He₄⁷⁺ as a tall trigonal pyramid: a two-sided bound from Temple's inequality, with the next level bounded by Sturmians

An electron moves around these fixed nuclei, with positions (x, y, z) in bohr:
  1: charge 2 at (0, 0, 0.525)
  2: charge 2 at (0.323, 0, −0.175)
  3: charge 2 at (−0.162, 0.28, −0.175)
  4: charge 2 at (−0.162, −0.28, −0.175)
E is the ground-state energy. In atomic units, without the constant repulsion between the nuclei, H = −∇²/2 + V, where V is the sum over the nuclei of −(charge)/(distance from the nucleus). Write Δ for ∇².
A variational calculation with many Gaussians gives E ≈ −12.497 (computed). It guides the search, but the proof does not rely on it. The task is to bound E from both sides, without a basis set. Proved bounds are rounded outwards at each step, and the window comes from the printed bounds.

Let E₁ be the next level among states that are even in y, as the lowest one is. On these states (H − E)(H − E₁) ≥ 0, as no level lies between. For a trial state with mean ⟨H⟩ < E₁ and variance σ² = ⟨H²⟩ − ⟨H⟩², that gives
  ⟨H⟩ − σ²/(E₁ − ⟨H⟩) ≤ E ≤ ⟨H⟩ (Temple's inequality).
E₁ may be replaced by a proved lower bound that is still above ⟨H⟩, but not by a variational estimate, which is too high. So first bound E₁ from below.

Let T = (k² − ∇²)/2. By the Birman–Schwinger principle, H has as many levels below −k²/2 as −kT⁻¹V has eigenvalues above k. For one nucleus of charge Z, that operator's eigenvalues are Z/n, and its eigenfunctions are the Sturmians of shell n, which are hydrogen-like orbitals that all have the exponent k. Keep the shells n ≤ N on each nucleus, and raise its other eigenvalues to Z/(N + 1). In the inner product ⟨f|T|g⟩, that gives
  −kT⁻¹V ≤ C + F,
where the number C is the sum of Z/(N + 1) over the nuclei, and F is the sum of Z(1/n − 1/(N + 1)) times the projection on each shell that is kept. F has finite rank, so its eigenvalues are those of a small matrix of the Sturmians' overlaps. These are polynomials times exponentials, such as (1 + kR) exp(−kR) for two 1s Sturmians a distance R apart. If C plus F's second largest eigenvalue on these states is at most k, then E₁ ≥ −k²/2. Each step tries one more shell on each group of nuclei, up to N = 3, and keeps the best if it gains enough. Here are the smallest such k, rounded up, as shells are added, where N is listed for the groups of nuclei {1} and {2, 3, 4}:
  N | size of the matrix | C | k | F's two largest eigenvalues | −k²/2, rounded down
  1, 1 | 3 | 4.000 | 4.94 | 1.537, 0.937 | −12.3
  2, 1 | 6 | 3.667 | 4.88 | 1.700, 1.211 | −12.0
  1, 2 | 10 | 3.000 | 4.19 | 2.598, 1.183 | −8.8 (kept)
  2, 2 | 13 | 2.667 | 4.06 | 2.852, 1.387 | −8.3 (kept)
  1, 3 | 25 | 2.500 | 4.09 | 3.117, 1.582 | −8.4
  3, 2 | 19 | 2.500 | 4.04 | 3.012, 1.535 | −8.2
  2, 3 | 28 | 2.167 | 3.94 | 3.395, 1.770 | −7.8 (kept)
One more step, not shown, raises the bound by less than 5% of its distance from the computed E, so it is not kept. At k = 3.94, the condition was verified in interval arithmetic, which proves E₁ ≥ −7.8.

Terms that are alike share a coefficient, and are written as sums:
  Σ is over all the nuclei
  Σ_A is over nucleus 1
  Σ_B is over nuclei 2, 3 and 4
  Σ_K is over the pairs (2, 3), (2, 4) and (3, 4), 0.56 apart
  Σ_L is over the pairs (1, 2), (1, 3) and (1, 4), 0.77 apart
Inside a sum, a is the electron's distance from the first nucleus and b from the second. So |∇a| = 1 and Δa = 2/a, and c = ∇a·∇b is the cosine of the angle between the directions to the two nuclei. Also r² = x² + y² + z².

Now take ψ = P, with P a combination of Slater-like functions, so that Hψ = VP − ΔP/2. The variance is the mean square of Hψ/ψ − ⟨H⟩, the deviation of the local energy. The tables of regions show where that is large, but do not steer the search. Each round scans a fixed list of functions, with exponents and constants sized from the variational calculation, skipping any that are nearly combinations of those in use. Of the candidates that do not raise ⟨H⟩ too far, it keeps the one that gives the least σ². The others shown are sampled afterwards, favouring a low σ² or ⟨H⟩ but leaving out near-ties with the one kept. These rounds are only computed, and the last state is then treated rigorously.

Using the computed E, draw an exponent at random near 0.9√(−2E), and round it. Start with equal orbitals on all the nuclei, P = Σ(exp(−4.3a)).
Then ⟨H⟩ ≈ −12.0 and σ² ≈ 34. Temple's correction is about 34/4.2 ≈ 8.1.

Round 1. The variance comes from these regions:
  region | probability | share of σ² | mean deviation there
  within 0.2 of nucleus 1 | 4% | 29% | 10
  within 0.2 of nucleus 2, 3 or 4 | 17% | 55% | 5
  elsewhere | 79% | 16% | −1.5
Some of the candidates have these Laplacians:
  f = exp(−4.3√(0.5 + r²)), Δf = (18.49r²/(0.5 + r²) + 4.3r²/((0.5 + r²)√(0.5 + r²)) − 12.9/√(0.5 + r²)) exp(−4.3√(0.5 + r²)).
  f = Σ_L((a² − b²) exp(−15a)), Δf = Σ_L((−90a + 30b²/a + 225a² − 225b² + 60bc) exp(−15a)).
  f = z exp(−6√(0.2 + r²)), Δf = (36r²z/(0.2 + r²) + 6r²z/((0.2 + r²)√(0.2 + r²)) − 30z/√(0.2 + r²)) exp(−6√(0.2 + r²)).
  f = exp(−6√(0.5 + r²)), Δf = (36r²/(0.5 + r²) + 6r²/((0.5 + r²)√(0.5 + r²)) − 18/√(0.5 + r²)) exp(−6√(0.5 + r²)).
With the coefficients that minimize σ² for each of the 90 candidates, the results include:
  function | its coefficient | ⟨H⟩ | σ²
  exp(−4.3√(0.5 + r²)) | 26 | −12.305 | 2.04
  Σ_L((a² − b²) exp(−15a)) | 0.13 | −12.006 | 27.1
  z exp(−6√(0.2 + r²)) | no gain (meaning under about 1%)
  exp(−6√(0.5 + r²)) | 100 | −12.428 | 1.23
Keep exp(−6√(0.5 + r²)). Rounded, P = Σ(exp(−4.3a)) + 100 exp(−6√(0.5 + r²)).
Then ⟨H⟩ ≈ −12.43 and σ² ≈ 1.2. Temple's correction is about 1.2/4.6 ≈ 0.26.

Round 2. The variance comes from these regions:
  region | probability | share of σ² | mean deviation there
  within 0.2 of nucleus 1 | 3% | 33% | 1.8
  within 0.2 of nucleus 2, 3 or 4 | 14% | 24% | −1.1
  elsewhere | 83% | 43% | 0.1
Some of the candidates have these Laplacians:
  f = Σ_K(exp(−2.15a − 2.15b)/(a + b)), Δf = Σ_K((−4.3/(a(a + b)) − 4.3/(b(a + b)) + 9.245(1 + c)/(a + b) − 2/(a(a + b)²) − 2/(b(a + b)²) + 8.6(1 + c)/(a + b)² + 4(1 + c)/(a + b)³) exp(−2.15a − 2.15b)).
  f = z² exp(−4.3√(0.2 + r²))/(0.2 + r²), Δf = (2/(0.2 + r²) − 30.1z²/((0.2 + r²)√(0.2 + r²)) − 14z²/(0.2 + r²)² + 18.49r²z²/(0.2 + r²)² + 21.5r²z²/((0.2 + r²)²√(0.2 + r²)) + 8r²z²/(0.2 + r²)³) exp(−4.3√(0.2 + r²)).
  f = Σ_K(exp(−2.15a − 2.15b)), Δf = Σ_K((−4.3/a − 4.3/b + 9.245(1 + c)) exp(−2.15a − 2.15b)).
  f = Σ_K(exp(−4.3a − 2.15b) + exp(−2.15a − 4.3b)), Δf = Σ_K((−8.6/a − 4.3/b + 4.6225(5 + 4c)) exp(−4.3a − 2.15b) + (−4.3/a − 8.6/b + 4.6225(5 + 4c)) exp(−2.15a − 4.3b)).
With the coefficients that minimize σ² for each of the 89 candidates, the results include:
  function | its coefficient | ⟨H⟩ | σ²
  Σ_K(exp(−2.15a − 2.15b)/(a + b)) | 0.34 | −12.455 | 0.732
  z² exp(−4.3√(0.2 + r²))/(0.2 + r²) | 2.3 | −12.426 | 1.10
  Σ_K(exp(−2.15a − 2.15b)) | 2.2 | −12.491 | 0.190
  Σ_K(exp(−4.3b)/(0.5 + a) + exp(−4.3a)/(0.5 + b)) | 0.33 | −12.463 | 0.685
  Σ_K(exp(−4.3a − 2.15b) + exp(−2.15a − 4.3b)) | 0.64 | −12.454 | 0.707
Keep Σ_K(exp(−2.15a − 2.15b)). Rounded, P = Σ(exp(−4.3a)) + 90 exp(−6√(0.5 + r²)) + 2 Σ_K(exp(−2.15a − 2.15b)).
Then ⟨H⟩ ≈ −12.492 and σ² ≈ 0.19. Temple's correction is about 0.19/4.7 ≈ 0.040.

Round 3. The variance comes from these regions:
  region | probability | share of σ² | mean deviation there
  within 0.2 of nucleus 1 | 2% | 43% | −0.4
  within 0.2 of nucleus 2, 3 or 4 | 16% | 12% | −0.24
  elsewhere | 82% | 45% | 0.05
Some of the candidates have these Laplacians:
  f = Σ_L((a − b)² exp(−2.15a − 2.15b)), Δf = Σ_L((4(a − b)/a − 4.3(a − b)²/a − 4(a − b)/b − 4.3(a − b)²/b + 4(1 − c) + 9.245(1 + c)(a − b)²) exp(−2.15a − 2.15b)).
  f = Σ_L(exp(−2.15a − 2.15b)), Δf = Σ_L((−4.3/a − 4.3/b + 9.245(1 + c)) exp(−2.15a − 2.15b)).
  f = Σ_L((b² − a²) exp(−15b)), Δf = Σ_L((30a²/b − 90b − 225a² + 60ac + 225b²) exp(−15b)).
  f = Σ_A(a exp(−6a)), Δf = Σ_A((2/a − 24 + 36a) exp(−6a)).
With the coefficients that minimize σ² for each of the 88 candidates, the results include:
  function | its coefficient | ⟨H⟩ | σ²
  Σ_L((a − b)² exp(−2.15a − 2.15b)) | −0.47 | −12.4910 | 0.169
  Σ_L(exp(−2.15a − 2.15b)) | 1.9 | −12.4949 | 0.0751
  Σ_L((b² − a²) exp(−15b)) | 0.023 | −12.4910 | 0.186
  Σ_A(a exp(−6a)) | 0.87 | −12.4942 | 0.123
Keep Σ_L(exp(−2.15a − 2.15b)). Rounded, P = Σ(exp(−4.3a)) + 60 exp(−6√(0.5 + r²)) + 4 Σ_K(exp(−2.15a − 2.15b)) + 1.9 Σ_L(exp(−2.15a − 2.15b)).
Then ⟨H⟩ ≈ −12.495 and σ² ≈ 0.076. Temple's correction is about 0.076/4.7 ≈ 0.016.

Round 4. The variance comes from these regions:
  region | probability | share of σ² | mean deviation there
  within 0.2 of nucleus 1 | 2% | 43% | 0.5
  within 0.2 of nucleus 2, 3 or 4 | 16% | 26% | −0.19
  in between | 82% | 28% | 0.02
  over 1 from every nucleus | under 0.5% | 3% | 0.7
Some of the candidates have these Laplacians:
  f = Σ_A(a² exp(−6a)), Δf = Σ_A((6 − 36a + 36a²) exp(−6a)).
  f = Σ_L((a² − b²) exp(−6a)), Δf = Σ_L((−36a + 12b²/a + 36a² − 36b² + 24bc) exp(−6a)).
  f = Σ_K((a − b)² exp(−2.15a − 2.15b)), Δf = Σ_K((4(a − b)/a − 4.3(a − b)²/a − 4(a − b)/b − 4.3(a − b)²/b + 4(1 − c) + 9.245(1 + c)(a − b)²) exp(−2.15a − 2.15b)).
  f = Σ_B(a² exp(−4.3a)), Δf = Σ_B((6 − 25.8a + 18.49a²) exp(−4.3a)).
  f = Σ_K((a² − b²) exp(−6a) + (b² − a²) exp(−6b)), Δf = Σ_K((−36a + 12b²/a + 36a² − 36b² + 24bc) exp(−6a) + (12a²/b − 36b − 36a² + 24ac + 36b²) exp(−6b)).
  f = Σ_L((a − b) exp(−4.3a)), Δf = Σ_L((2/a − 8.6(a − b)/a − 2/b + 8.6(c − 1) + 18.49(a − b)) exp(−4.3a)).
With the coefficients that minimize σ² for each of the 87 candidates, the results include:
  function | its coefficient | ⟨H⟩ | σ²
  Σ_A(a² exp(−6a)) | 1.3 | −12.4945 | 0.0717
  Σ_L((a² − b²) exp(−6a)) | 0.11 | −12.4961 | 0.0321
  Σ_L((a² − b²) exp(−15a)) | 0.048 | −12.4954 | 0.0441
  Σ_K((a − b)² exp(−2.15a − 2.15b)) | 1.4 | −12.4959 | 0.0312
  Σ_B(a² exp(−4.3a)) | −0.39 | −12.4954 | 0.0673
  Σ_K((a² − b²) exp(−6a) + (b² − a²) exp(−6b)) | −0.43 | −12.4959 | 0.0297
  Σ_L((a − b) exp(−4.3a)) | 0.099 | −12.4960 | 0.0326
Keep Σ_K((a² − b²) exp(−6a) + (b² − a²) exp(−6b)). Rounded, P = Σ(exp(−4.3a)) + 80 exp(−6√(0.5 + r²)) + 6.2 Σ_K(exp(−2.15a − 2.15b)) + 3.3 Σ_L(exp(−2.15a − 2.15b)) − 0.43 Σ_K((a² − b²) exp(−6a) + (b² − a²) exp(−6b)).
Then ⟨H⟩ ≈ −12.4958 and σ² ≈ 0.030. Temple's correction is about 0.030/4.7 ≈ 0.0064.

Round 5. The variance comes from these regions:
  region | probability | share of σ² | mean deviation there
  within 0.2 of nucleus 1 | 2% | 4% | −0.19
  within 0.2 of nucleus 2, 3 or 4 | 16% | 41% | −0.17
  in between | 82% | 47% | 0.03
  over 1 from every nucleus | under 0.5% | 8% | 0.7
Some of the candidates have these Laplacians:
  f = Σ_B(exp(−15a)), Δf = Σ_B((225 − 30/a) exp(−15a)).
  f = z² exp(−6√(0.5 + r²)), Δf = (2 + 36r²z²/(0.5 + r²) + 6r²z²/((0.5 + r²)√(0.5 + r²)) − 42z²/√(0.5 + r²)) exp(−6√(0.5 + r²)).
  f = Σ_A(exp(−4.3a)), Δf = Σ_A((18.49 − 8.6/a) exp(−4.3a)).
  f = Σ_K((a² − b²) exp(−15a) + (b² − a²) exp(−15b)), Δf = Σ_K((−90a + 30b²/a + 225a² − 225b² + 60bc) exp(−15a) + (30a²/b − 90b − 225a² + 60ac + 225b²) exp(−15b)).
  f = Σ_B(a³ exp(−4.3a)), Δf = Σ_B((12a − 34.4a² + 18.49a³) exp(−4.3a)).
With the coefficients that minimize σ² for each of the 85 candidates, the results include:
  function | its coefficient | ⟨H⟩ | σ²
  Σ_B(exp(−15a)) | −0.071 | −12.4960 | 0.0174
  z² exp(−6√(0.5 + r²)) | −15 | −12.4960 | 0.0290
  Σ_A(exp(−4.3a)) | no gain
  Σ_K((a² − b²) exp(−15a) + (b² − a²) exp(−15b)) | 0.12 | −12.4961 | 0.0161
  Σ_B(a³ exp(−4.3a)) | −0.64 | −12.4968 | 0.0202
Keep Σ_K((a² − b²) exp(−15a) + (b² − a²) exp(−15b)). Rounded, P = Σ(exp(−4.3a)) + 80 exp(−6√(0.5 + r²)) + 6.1 Σ_K(exp(−2.15a − 2.15b)) + 3.2 Σ_L(exp(−2.15a − 2.15b)) − 0.6 Σ_K((a² − b²) exp(−6a) + (b² − a²) exp(−6b)) + 0.12 Σ_K((a² − b²) exp(−15a) + (b² − a²) exp(−15b)).
Then ⟨H⟩ ≈ −12.4961 and σ² ≈ 0.016. Temple's correction is about 0.016/4.7 ≈ 0.0034.
One more round still finds a gain, but only five rounds were planned, so stop here.

For the last state kept, integration with interval arithmetic on boxes, with separate bounds at the nuclei and far away, gives −12.49640 ≤ ⟨H⟩ ≤ −12.49581 and σ² ≤ 0.0165. Temple's correction is at most 0.0165/4.69 ≤ 0.00352, which proves −12.49992 ≤ E ≤ −12.49581, a window of 0.0041.